Frustrating spins 1/2 and 1 on an elongated triangular bipyramid

Sites 1…6 have spin s = 1/2; sites 7, 8 have spin s = 1. H = Σ J Sᵢ·Sⱼ over 15 bonds:
J = 1 on 1–4, 2–5, 3–6
J = −1 on 1–7, 2–7, 3–7, 4–8, 5–8, 6–8
J = x on 1–2, 1–3, 2–3, 4–5, 4–6, 5–6
As x rises from 0, bound the first point x* at which the ground state's total spin changes.

Bounds are rounded outwards (lower ones down, upper ones up), and the intercepts and slopes of the states' lines are rounded up.

Write H = A + xB. For x ≤ 0, Lieb–Mattis applies to the sublattices {1,2,3,7} and {4,5,6,8}, of spins 3×1/2 + 1 = 5/2 and 3×1/2 + 1 = 5/2, so S = 0. Let E be the lowest energy with S = 0, and F that of the other 5 sectors. Certified diagonalization (<0.1 s) gives, at x = 0:
S | multiplets | energy ≥ | slope ⟨B⟩ ≤
0 | 19 | −4.368 | 1.173
1 | 43 | −4.241 | 1.194
2 | 40 | −3.969 | 1.254
3 | 22 | −3.520 | 1.404
The 2 sectors left out have energy ≥ −2.937.

Split B into solvable pieces, with S(…) summing spins:
  0.5 S(1,2,3)² ≥ 0.5×(1/2)×(3/2) = 0.375; likewise S(4,5,6)²
Subtract the squares' s(s+1) terms, 3×0.75 = 2.25. So B ≥ 2×0.375 − 2.25 = −1.5. By Weyl, F ≥ −4.241 − 1.5x while E's state at x = 0 gives E ≤ −4.367 + 1.173x, so x* ≥ 0.126/2.673 ≥ 0.0471.

E and F are concave, so they lie above their chords and below their states' lines ⟨A⟩ + x⟨B⟩. The spin holds while one of E's lines is under F's chords, and has changed once one of F's lines is under E's chords.
x = 2: E ≥ −5.067 with line −2.345 − 1.36x, and F ≥ −4.977 (S = 1) with line −2.234 − 1.37x.
  −4.367 + 1.173x minus F's chord is −0.126 at 0 and 2.956 at 2, so x* ≥ 2×0.126/3.082 ≥ 0.081.
x = 1: E ≥ −3.934 with line −3.296 − 0.637x, and F ≥ −3.816 (S = 1) with line −3.122 − 0.692x.
  −4.367 + 1.173x minus F's chord is −0.126 at 0 and 0.622 at 1, so x* ≥ 1×0.126/0.748 ≥ 0.16.
x = 0.5: E ≥ −3.907 with line −4.179 + 0.547x, and F ≥ −3.771 (S = 1) with line −4.044 + 0.549x.
  [0, 0.5] is safe: at worst, where two of E's lines meet at 0.188/0.626, −4.014 < −3.959.
  −4.179 + 0.547x minus F's chord is −0.1345 at 0.5 and 0.184 at 1, so x* ≥ 0.5 + 0.5×0.1345/0.3185 ≥ 0.71.
x = 0.8: E ≥ −3.85 with line −3.699 − 0.187x, and F ≥ −3.72 (S = 1) with line −3.532 − 0.233x.
  [0.5, 0.8] is safe: at worst, where two of E's lines meet at 0.48/0.734, −3.821 < −3.745.
  [0.8, 1] is safe: at worst, where two of E's lines meet at 0.403/0.45, −3.866 < −3.766.
  −3.296 − 0.637x minus F's chord is −0.117 at 1 and 0.407 at 2, so x* ≥ 1 + 1×0.117/0.524 ≥ 1.22.
x = 1.5: E ≥ −4.42 with line −2.627 − 1.1952x, and F ≥ −4.3218 (S = 1) with line −2.4905 − 1.2208x.
  [1, 1.5] is safe: at worst, where two of E's lines meet at 0.669/0.5582, −4.059 < −4.017.
  [1.5, 2] is safe: at worst, where two of E's lines meet at 0.282/0.1648, −4.672 < −4.599.

So S = 0 for every x up to 2, and x* is larger, if it exists. Classical spins start to cant near 0.667. Further diagonalization finds a ground state with S = 0 at x = 3, 5 and 10.